Lower bounds from spin-reflection positivity for benzocyclooctatetraene in the Pariser–Parr–Pople model

The molecule is C₁₂H₁₀, with the SMILES C1=CC=Cc2ccccc2C=C1. Its 12 carbons, numbered in that order, have one π orbital each, and the 13 bonds are 1–2–…–12, 1–12 and 5–10. The Hamiltonian is H = −t Σ hᵢⱼ + U Σ nᵢ↑nᵢ↓ + Σ Vᵢⱼ(nᵢ − 1)(nⱼ − 1), where hᵢⱼ = Σσ (c†ᵢσ cⱼσ + h.c.) hops along a bond. Here t = 2.4 eV and U = 11.13 eV. The geometry is idealized as flat, with bonds of 1.4 Å and regular rings. The last sum has each pair of atoms once. At r Å apart, Vᵢⱼ is the Mataga–Nishimoto form U/(1 + Ur/14.4) rounded to 0.01 eV, which at the shortest distances gives 5.35 eV at 1.40 Å, 4.10 eV at 2.22 Å and 3.87 eV at 2.425 Å.

E(M) is the lowest energy of this finite lattice model with 12 π electrons and Sᶻ = M, that is, with total spin at least M. We certify these energies and the spin gap.

Bounds are rounded outwards (lower ones down, upper ones up), unless marked ≈. Differences and percentages come from the printed numbers, and errors marked < are rounded up.

Atoms 1, 3, 5, 7, 9 and 11 form one sublattice, against six in the other, and we start from half the difference, M = 0. Exchange particles and holes for the down spins, with a sign on one sublattice. A state becomes a 924×924 matrix W, indexed by the occupations a of six up electrons and b of six down holes. H acts as L(W) = TW + WT + D∘W, where T is the spinless hopping, ∘ multiplies entries, and D(a, b) = ½Σᵢⱼ Vᵢⱼ(aᵢ − bᵢ)(aⱼ − bⱼ) with Vᵢᵢ = 11.13 eV. Moving one electron from atom 1 to 2 costs D = 11.13 − 5.35 = 5.78 eV. The matrix V has no eigenvalue below 4.49 eV, so the cross term −a·Vb is minus a Gram matrix.

Replacing a Hermitian W by |W| can't raise that term and changes no other, so some lowest state has W₀ ⪰ 0 (Lieb). If W ≻ 0 and L(W) ⪰ eW, then E(0) tr(W₀W) = tr(W₀L(W)) ≥ e tr(W₀W). This matrix form of Barta's bound needs only 924×924 factorizations for 853,776 amplitudes. The Hückel levels are ±5.479, ±4.205, ±3.633, ±3.003, ±2.199 and ±0.346 eV. W = 1 has L(W) = 2T, so the lowest six give e ≈ 2×(−18.865) = −37.730 eV. The best determinant found gives −20.80204 eV and a converged Lanczos vector −23.15844 eV. Errors below are measured from the latter, as shares of the correlation energy between the two, 2.35640 eV.

The matrix exp(−βT) is a projected spin-density-wave state, and multiplying its entries by exp(−gD), a Jastrow factor, keeps it positive (β and g are in 1/eV). With tr W² = 1 and δ = 10⁻⁷ added to the diagonal, the largest e and the Rayleigh quotient bracket E(0) (a dash is below −100):

β | g = 0 | g = 0.02 | g = 0.05 | g = 0.07 | g = 0.1
0.15 | [−27.5, −17.0] | [−28.2, −15.9] | [−29.2, −14.3] | [−29.8, −13.2] | [−30.8, −11.6]
0.3 | [−81, −21.3] | [−32.6, −21.2] | [−25.4, −20.6] | [−26.1, −19.8] | [−27.2, −18.3]
0.4 | [–, −21.4] | [−68, −22.0] | [−25.2, −22.0] | [−24.9, −21.6] | [−25.9, −20.5]
0.7 | [–, −20.4] | [–, −21.6] | [−44, −22.67] | [−31.4, −22.90] | [−28.2, −22.58]
1.5 | [–, −19.5] | [–, −20.9] | [−84, −22.31] | [−65, −22.76] | [−50, −22.78]
3 | [–, −19.4] | [–, −20.7] | [–, −22.1] | [−95, −22.59] | [−73, −22.65]

The best lower bound here, at β = 0.4 and g = 0.07, errs by 74%, and the best upper bound, at β = 0.7 and g = 0.07, by 11%. Lanczos vectors grown from W = 1 needn't be positive, so δ is tuned for their lower bounds.

steps | least eigenvalue of W | δ | E(0) ≥ | error | E(0) ≤ | error
4 | −0.03 | 0.1 | −30.04 | 292% | −18.583 | 194%
8 | −0.008 | 0.1 | −26.26 | 132% | −22.647 | 22%
12 | −0.002 | 0.01 | −26.79 | 154% | −23.098 | 2.6%
16 | −6×10⁻⁴ | 0.003 | −24.80 | 70% | −23.146 | 0.53%
24 | −10⁻⁴ | 0.001 | −23.56 | 17% | −23.15832 | 0.0051%
32 | −10⁻⁵ | 10⁻⁴ | −23.202 | 1.8% | −23.15844 | <0.0005%

After 87 Lanczos steps, W's eigenvalues begin 0.779, 0.404, 0.195, 0.181 and 0.151. With δ = 10⁻⁹ it proves −23.15845 ≤ E(0) ≤ −23.15844 eV, in 13 s. Other sectors go the same way.

M | size of W | free electrons | E(M) ≥ | E(M) ≤ | E(M) − E(M − 1)
0 | 924 | −37.730 | −23.1585 | −23.1584 | –
1 | 792 | −37.038 | −22.4157 | −22.4156 | [0.7427, 0.7429]
2 | 495 | −32.640 | −19.5727 | −19.5726 | [2.8429, 2.8431]
3 | 220 | −26.634 | −15.6399 | −15.6398 | [3.9327, 3.9329]
4 | 66 | −19.368 | −11.2364 | −11.2363 | [4.4034, 4.4036]
5 | 12 | −10.958 | −6.3366 | −6.3365 | [4.8997, 4.8999]
6 | 1 | 0.000 | 0.0000 | 0.0000 | [6.3365, 6.3366]

So the ground state is a singlet, and the lowest state of higher spin is 0.7427 to 0.7429 eV above it, against 0.692 eV for free electrons.